Ground-state bootstrap of a Fermi–Pasta–Ulam–Tsingou chain with fixed ends

On the whole of ℝ⁴, with ħ = 1, H = ½(p_x² + p_y² + p_z² + p_w²) + V and
  V = 0.5[x² + (y − x)² + (z − y)² + (w − z)² + w²] + 0.1[x³ + (y − x)³ + (z − y)³ + (w − z)³ − w³] + 0.25[x⁴ + (y − x)⁴ + (z − y)⁴ + (w − z)⁴ + w⁴].
Bound the ground energy E₀ on both sides.

Bounds, including derived ones, are rounded outwards (lower ones down, upper ones up). Widths, growth factors and percentages come from the printed numbers, and keep two significant digits.

Expanded, V = 0.5x⁴ − x³y + 1.5x²y² − xy³ + 0.5y⁴ − y³z + 1.5y²z² − yz³ + 0.5z⁴ − z³w + 1.5z²w² − zw³ + 0.5w⁴ + 0.3x²y − 0.3xy² + 0.3y²z − 0.3yz² + 0.3z²w − 0.3zw² + x² − xy + y² − yz + z² − zw + w². The ground state is invariant under (x, y, z, w) → (−w, −z, −y, −x). The partial derivatives of V are
  V_x = 2x³ − 3x²y + 3xy² − y³ + 0.6xy − 0.3y² + 2x − y
  V_y = −x³ + 3x²y − 3xy² + 2y³ − 3y²z + 3yz² − z³ + 0.3x² − 0.6xy + 0.6yz − 0.3z² − x + 2y − z
  V_z = −y³ + 3y²z − 3yz² + 2z³ − 3z²w + 3zw² − w³ + 0.3y² − 0.6yz + 0.6zw − 0.3w² − y + 2z − w
  V_w = −z³ + 3z²w − 3zw² + 2w³ + 0.3z² − 0.6zw − z + 2w
Stationarity, ⟨[H, O]⟩ = 0, gives
  O = xp_x: ⟨p_x²⟩ = 2⟨x⁴⟩ − 3⟨x³y⟩ + 3⟨x²y²⟩ − ⟨xy³⟩ + 0.6⟨x²y⟩ − 0.3⟨xy²⟩ + 2⟨x²⟩ − ⟨xy⟩
  O = yp_y: ⟨p_y²⟩ = −⟨x³y⟩ + 3⟨x²y²⟩ − 3⟨xy³⟩ + 2⟨y⁴⟩ − 3⟨y³z⟩ + 3⟨y²z²⟩ − ⟨yz³⟩ + 0.3⟨x²y⟩ − 0.6⟨xy²⟩ + 0.6⟨y²z⟩ − 0.3⟨yz²⟩ − ⟨xy⟩ + 2⟨y²⟩ − ⟨yz⟩
  O = p_x: 2⟨x³⟩ − 3⟨x²y⟩ + 3⟨xy²⟩ − ⟨y³⟩ + 0.6⟨xy⟩ − 0.3⟨y²⟩ + 2⟨x⟩ − ⟨y⟩ = 0
  O = p_y: −⟨x³⟩ + 3⟨x²y⟩ − 3⟨xy²⟩ + 2⟨y³⟩ − 3⟨y²z⟩ + 3⟨yz²⟩ − ⟨z³⟩ + 0.3⟨x²⟩ − 0.6⟨xy⟩ + 0.6⟨yz⟩ − 0.3⟨z²⟩ − ⟨x⟩ + 2⟨y⟩ − ⟨z⟩ = 0
  O = xp_y − yp_x: −⟨x⁴⟩ + ⟨x³y⟩ − ⟨xy³⟩ − 3⟨xy²z⟩ + 3⟨xyz²⟩ − ⟨xz³⟩ + ⟨y⁴⟩ + 0.3⟨x³⟩ − 0.6⟨x²y⟩ − 0.6⟨xy²⟩ + 0.6⟨xyz⟩ − 0.3⟨xz²⟩ + 0.3⟨y³⟩ − ⟨x²⟩ − ⟨xz⟩ + ⟨y²⟩ = 0
  O = xp_z − zp_x: −2⟨x³z⟩ + 3⟨x²yz⟩ − ⟨xy³⟩ − 3⟨xyz²⟩ + 2⟨xz³⟩ − 3⟨xz²w⟩ + 3⟨xzw²⟩ − ⟨xw³⟩ + ⟨y³z⟩ + 0.3⟨xy²⟩ − 1.2⟨xyz⟩ + 0.6⟨xzw⟩ − 0.3⟨xw²⟩ + 0.3⟨y²z⟩ − ⟨xy⟩ − ⟨xw⟩ + ⟨yz⟩ = 0
So E₀ = ⟨ε⟩, with ε = 1.5x⁴ − 3x³y + 4.5x²y² − 3xy³ + 1.5y⁴ − 3y³z + 4.5y²z² − 3yz³ + 1.5z⁴ − 3z³w + 4.5z²w² − 3zw³ + 1.5w⁴ + 0.75x²y − 0.75xy² + 0.75y²z − 0.75yz² + 0.75z²w − 0.75zw² + 2x² − 2xy + 2y² − 2yz + 2z² − 2zw + 2w².

Every state has ⟨O†O⟩ ≥ 0, and the ground state also has ⟨O†[H, O]⟩ ≥ 0, as O cannot lower its energy. For O = ∂_x + W, with a polynomial W, these are ⟨P⟩ ≥ 0 and ⟨N⟩ ≥ 0, where
  P = xV_x + W² − W_x, N = ½V_xx − 2WV_x + 0.5|∇W|², and likewise in the other variables.

From below:
  O = ∂_x + 1.6x − 0.5y − 0.1z + 0.1xy − 0.1y²: P₁ = 2x⁴ − 3x³y + 3.01x²y² − 1.02xy³ + 0.01y⁴ + 0.92x²y − 0.72xy² − 0.02xyz + 0.1y³ + 0.02y²z + 4.56x² − 2.6xy − 0.32xz + 0.25y² + 0.1yz + 0.01z² − 0.1y − 1.6
  O = ∂_y − 0.5x + 1.6y − 0.5z − 0.1w + 0.1x² − 0.1xy + 0.1yz: P₂ = 0.01x⁴ − 1.02x³y + 3.01x²y² + 0.02x²yz − 3xy³ − 0.02xy²z + 2y⁴ − 3y³z + 3.01y²z² − yz³ − 0.1x³ + 0.72x²y − 0.1x²z − 0.02x²w − 0.92xy² + 0.02xyw + 0.92y²z − 0.4yz² − 0.02yzw + 0.25x² − 2.6xy + 0.5xz + 0.1xw + 4.56y² − 2.6yz − 0.32yw + 0.25z² + 0.1zw + 0.01w² + 0.1x − 0.1z − 1.6
  O = ∂_z − 0.1x − 0.5y + 1.6z − 0.5w − 0.1yz + 0.1zw − 0.1w²: P₃ = −y³z + 3.01y²z² − 3yz³ − 0.02yz²w + 0.02yzw² + 2z⁴ − 3z³w + 3.01z²w² − 1.02zw³ + 0.01w⁴ + 0.02xyz − 0.02xzw + 0.02xw² + 0.4y²z − 0.92yz² + 0.1yw² + 0.92z²w − 0.72zw² + 0.1w³ + 0.01x² + 0.1xy − 0.32xz + 0.1xw + 0.25y² − 2.6yz + 0.5yw + 4.56z² − 2.6zw + 0.25w² + 0.1y − 0.1w − 1.6
  O = ∂_w − 0.1y − 0.5z + 1.6w + 0.1z² − 0.1zw: P₄ = 0.01z⁴ − 1.02z³w + 3.01z²w² − 3zw³ + 2w⁴ − 0.02yz² + 0.02yzw − 0.1z³ + 0.72z²w − 0.92zw² + 0.01y² + 0.1yz − 0.32yw + 0.25z² − 2.6zw + 4.56w² + 0.1z − 1.6
  ε − 0.5P₁ − 0.5P₂ − 0.5P₃ − 0.5P₄ = 0.495x⁴ − 0.99x³y + 1.49x²y² − 0.01x²yz − 0.99xy³ + 0.01xy²z + 0.495y⁴ − y³z + 1.49y²z² − yz³ + 0.01yz²w − 0.01yzw² + 0.495z⁴ − 0.99z³w + 1.49z²w² − 0.99zw³ + 0.495w⁴ + 0.05x³ − 0.07x²y + 0.05x²z + 0.01x²w + 0.07xy² − 0.01xyw + 0.01xzw − 0.01xw² − 0.05y³ + 0.08y²z − 0.08yz² − 0.05yw² + 0.05z³ − 0.07z²w + 0.07zw² − 0.05w³ − 0.41x² + 0.55xy + 0.07xz − 0.1xw − 0.535y² + 0.5yz + 0.07yw − 0.535z² + 0.55zw − 0.41w² − 0.05x + 0.05w + 3.2
This is 2.85 plus a sum of squares, whose exact Gram matrix has size 13.
Hence E₀ ≥ 2.85.

From above:
  O = ∂_x + 2.4x − 0.1y: N₅ = −9.6x⁴ + 14.8x³y − 15x²y² + 5.4xy³ − 0.2y⁴ − 2.88x²y + 1.56xy² − 0.06y³ − 6.6x² + 2.2xy + 1.3y² + 0.3y + 3.885
  O = ∂_y − 0.1x + 2.4y − 0.1z: N₆ = −0.2x⁴ + 5.4x³y − 0.2x³z − 15x²y² + 0.6x²yz + 14.8xy³ − 1.2xy²z + 0.6xyz² − 0.2xz³ − 9.6y⁴ + 14.8y³z − 15y²z² + 5.4yz³ − 0.2z⁴ + 0.06x³ − 1.56x²y + 0.06x²z + 2.88xy² − 0.06xz² − 2.88y²z + 1.56yz² − 0.06z³ + 1.3x² + 2.2xy − 0.4xz − 6.6y² + 2.2yz + 1.3z² − 0.3x + 0.3z + 3.89
  O = ∂_z − 0.1y + 2.4z − 0.1w: N₇ = −0.2y⁴ + 5.4y³z − 0.2y³w − 15y²z² + 0.6y²zw + 14.8yz³ − 1.2yz²w + 0.6yzw² − 0.2yw³ − 9.6z⁴ + 14.8z³w − 15z²w² + 5.4zw³ − 0.2w⁴ + 0.06y³ − 1.56y²z + 0.06y²w + 2.88yz² − 0.06yw² − 2.88z²w + 1.56zw² − 0.06w³ + 1.3y² + 2.2yz − 0.4yw − 6.6z² + 2.2zw + 1.3w² − 0.3y + 0.3w + 3.89
  O = ∂_w − 0.1z + 2.4w: N₈ = −0.2z⁴ + 5.4z³w − 15z²w² + 14.8zw³ − 9.6w⁴ + 0.06z³ − 1.56z²w + 2.88zw² + 1.3z² + 2.2zw − 6.6w² − 0.3z + 3.885
  −ε − 0.23N₅ − 0.25N₆ − 0.25N₇ − 0.23N₈ − 0.02V_x + 0.02V_w = 0.758x⁴ − 1.754x³y + 0.05x³z + 2.7x²y² − 0.15x²yz − 1.942xy³ + 0.3xy²z − 0.15xyz² + 0.05xz³ + 0.996y⁴ − 2.05y³z + 0.05y³w + 3y²z² − 0.15y²zw − 2.05yz³ + 0.3yz²w − 0.15yzw² + 0.05yw³ + 0.996z⁴ − 1.942z³w + 2.7z²w² − 1.754zw³ + 0.758w⁴ − 0.055x³ + 0.3624x²y − 0.015x²z − 0.3888xy² + 0.015xz² + 0.0188y³ + 0.36y²z − 0.015y²w − 0.36yz² + 0.015yw² − 0.0188z³ + 0.3888z²w − 0.3624zw² + 0.055w³ − 0.807x² + 0.932xy + 0.1xz − 0.968y² + 0.9yz + 0.1yw − 0.968z² + 0.932zw − 0.807w² + 0.035x + 0.026y − 0.026z − 0.035w − 3.7321
This is −4.4 plus a sum of squares, whose exact Gram matrix has size 15.
Hence E₀ ≤ 4.4.

Give weight 1 to x, y, z and w and weight 2 to each momentum. Both conditions, for all O up to a total weight, and stationarity, for products of two such O, form a semidefinite program in the moments. Its least and greatest ⟨H⟩ bound E₀, and its duals are checked exactly. The width between the bounds is relative to the zero-point energy, E₀ − min V ≈ 3.34.

constraints | free moments | lower | upper | width | seconds
⟨V⟩ with position moments only | 37 | −0.0001 | none | — | 0.03
weight 2, without ⟨O†[H, O]⟩ ≥ 0 | 33 | 2.95 | none | — | 0.06
weight 2 (19 operators) | 53 | 2.95 | 3.98 | 0.31 | 0.1
weight 3 (55 operators) | 205 | 3.3421 | 3.366 | 0.0072 | 4

Trial states give E₀ ≤ 3.64 (Hartree product) and E₀ ≤ 3.3438 (15 oscillator states a variable). The bootstrap's upper bound passes the first at weight 3.

With constraints left out at weight 3, each bound's distance from the opposite end of the best interval, [3.3421, 3.3438], grows by the factor in brackets:

restriction | lower | upper
no O above weight 2 mixes three variables | 3.3419 (×1.1) | 3.366 (×1.0)
⟨O†O⟩ only without momenta | 1.87 (×870) | 3.84 (×21)
⟨O†[H, O]⟩ ≥ 0 only to weight 2, stationarity kept | 2.95 (×230) | 3.98 (×27)
no O of weight 3 acts on x or w | 3.12 (×130) | 3.73 (×16)
no O of weight 3 acts on y or z | 3.10 (×140) | 3.76 (×17)

The same constraints bound other means. The further columns are uncertified.

mean of | certified at weight 3 | a loose optimum at weight 2, without ⟨O†[H, O]⟩ ≥ 0 | Hartree product state
x | [0.0068, 0.0126] | 0.012 | 0.020
y | [0.0011, 0.0054] | 0.0041 | 0.0061
x² | [0.2952, 0.3001] | 0.35 | 0.25
y² | [0.3361, 0.3438] | 0.41 | 0.23
xy | [0.1086, 0.1134] | 0.13 | 0.00012
yw | [0.0563, 0.0608] | 0.069 | −0.00012
x⁴ | [0.253, 0.266] | 0.13 | 0.18
p_x² | [0.9614, 0.9703] | 0.81 | 1.02

The variance of y is at least 0.336, so the dipole sum rule makes its polarizability at least 4 × 0.336² ≥ 0.451. A Gaussian with variances 0.25, 0.23, 0.23 and 0.25, centred at (0.02, 0.01, −0.01, −0.02), gives E₀ ≤ 3.644, above the best upper bound by 9.0% of the zero-point energy. The harmonic approximation min V + ½Σω, with min V ≈ 0 and ω ≈ 0.62, 1.18, 1.62, 1.90, gives 2.66, which is provably too low.